Contact wells on a ring

(a) A particle on a ring of length 4 has H = −d²/dx² − Σgᵢδ(x − xᵢ) (ħ²/2m = 1), with g = (2, 3/2, 1/2) at the points 0, 1, 2. Enclose the lowest energy E₀.
(b) As in (a), with g = (2, 2, 1/2).
(c) As in (a), with g = (2, 3, 1/2).

Bounds are rounded outwards (lower ones down, upper ones up). Gaps and percentages come from the rounded numbers as printed.

(a) At fixed values v on the wells, the least ∫(ψ′² + κ²ψ²) is κv·Mv. A stretch of length L adds coth κL to M's diagonal at both ends and −1/sinh κL between them. So E₀ ≥ −κ² exactly when κM − diag g ≥ 0, and as no off-diagonal entry is positive it is enough that κ(Mv)ᵢ ≥ gᵢvᵢ for one positive v. Rational e^κ makes M rational.

κ = ln(7/2) gives (coth, 1/sinh) = (53/45, 28/45) for L = 1 and (2417/2385, 392/2385) for L = 2. With v = (5, 4, 2),
  (1294/159) ln(7/2) ≥ 10, as (Mv)₁ = 1742/159 − 112/45 − 784/2385 = 1294/159
  (76/15) ln(7/2) ≥ 6, as (Mv)₂ = −28/9 + 424/45 − 56/45 = 76/15
  (284/265) ln(7/2) ≥ 1, as (Mv)₃ = −392/477 − 112/45 + 3484/795 = 284/265
so E₀ ≥ −ln²(7/2) > −1.570.

κ = ln(10/3) gives (coth, 1/sinh) = (109/91, 60/91) for L = 1 and (10081/9919, 1800/9919) for L = 2. Then v = (2, 2, 1) has Mv = (29044/9919, 256/91, 5282/9919), and κv·Mv = (58088/9919 + 512/91 + 5282/9919) ln(10/3) < 8 + 6 + 1/2 = Σgv². So E₀ ≤ −ln²(10/3) < −1.449.

So −1.570 ≤ E₀ ≤ −1.449, a gap of 8.1% of |E₀|. Numerically (uncertified) E₀ ≈ −1.4872. On the same scale the lower bound misses it by 5.6%, and the upper by 2.6%.

(b) κ = ln 5 gives (coth, 1/sinh) = (13/12, 5/12) for L = 1 and (313/312, 25/312) for L = 2. With v = (1, 1, 1),
  (62/39) ln 5 ≥ 2, as (Mv)₁ = 217/104 − 5/12 − 25/312 = 62/39
  (4/3) ln 5 ≥ 2, as (Mv)₂ = −5/12 + 13/6 − 5/12 = 4/3
  (62/39) ln 5 ≥ 1/2, as (Mv)₃ = −25/312 − 5/12 + 217/104 = 62/39
so E₀ ≥ −ln²5 > −2.591.

κ = ln 4 gives (coth, 1/sinh) = (17/15, 8/15) for L = 1 and (257/255, 32/255) for L = 2. With v = (2, 2, 1),
  (788/255) ln 4 ≥ 4, as (Mv)₁ = 364/85 − 16/15 − 32/255 = 788/255
  (44/15) ln 4 ≥ 4, as (Mv)₂ = −16/15 + 68/15 − 8/15 = 44/15
  (14/17) ln 4 ≥ 1/2, as (Mv)₃ = −64/255 − 16/15 + 182/85 = 14/17
so E₀ ≥ −ln²4 > −1.922.

κ = ln(11/3) gives (coth, 1/sinh) = (65/56, 33/56) for L = 1 and (7361/7280, 1089/7280) for L = 2. Then v = (2, 2, 1) has Mv = (21953/7280, 23/8, 5053/7280), and κv·Mv = (21953/3640 + 23/4 + 5053/7280) ln(11/3) < 8 + 8 + 1/2 = Σgv². So E₀ ≤ −ln²(11/3) < −1.688.

So −1.922 ≤ E₀ ≤ −1.688, a gap of 13% of |E₀|. Numerically (uncertified) E₀ ≈ −1.7420. On the same scale the lower bounds −2.591 and −1.922 miss it by 49% and 10%, and the upper by 3.1%.

(c) κ = ln 8 gives (coth, 1/sinh) = (65/63, 16/63) for L = 1 and (4097/4095, 128/4095) for L = 2. With v = (1, 1, 1),
  (1022/585) ln 8 ≥ 2, as (Mv)₁ = 2774/1365 − 16/63 − 128/4095 = 1022/585
  (14/9) ln 8 ≥ 3, as (Mv)₂ = −16/63 + 130/63 − 16/63 = 14/9
  (1022/585) ln 8 ≥ 1/2, as (Mv)₃ = −128/4095 − 16/63 + 2774/1365 = 1022/585
so E₀ ≥ −ln²8 > −4.33.

κ = ln(11/2) gives (coth, 1/sinh) = (125/117, 44/117) for L = 1 and (14657/14625, 968/14625) for L = 2. With v = (1, 2, 1),
  (18314/14625) ln(11/2) ≥ 2, as (Mv)₁ = 10094/4875 − 88/117 − 968/14625 = 18314/14625
  (412/117) ln(11/2) ≥ 6, as (Mv)₂ = −44/117 + 500/117 − 44/117 = 412/117
  (18314/14625) ln(11/2) ≥ 1/2, as (Mv)₃ = −968/14625 − 88/117 + 10094/4875 = 18314/14625
so E₀ ≥ −ln²(11/2) > −2.91.

κ = ln 5 gives (coth, 1/sinh) = (13/12, 5/12) for L = 1 and (313/312, 25/312) for L = 2. Then v = (2, 4, 1) has Mv = (757/312, 89/12, 27/104), and κv·Mv = (757/156 + 89/3 + 27/104) ln 5 < 8 + 48 + 1/2 = Σgv². So E₀ ≤ −ln²5 < −2.59.

So −2.91 ≤ E₀ ≤ −2.59, a gap of 12% of |E₀|. Numerically (uncertified) E₀ ≈ −2.630. On the same scale the lower bounds −4.33 and −2.91 miss it by 65% and 11%, and the upper by 1.5%.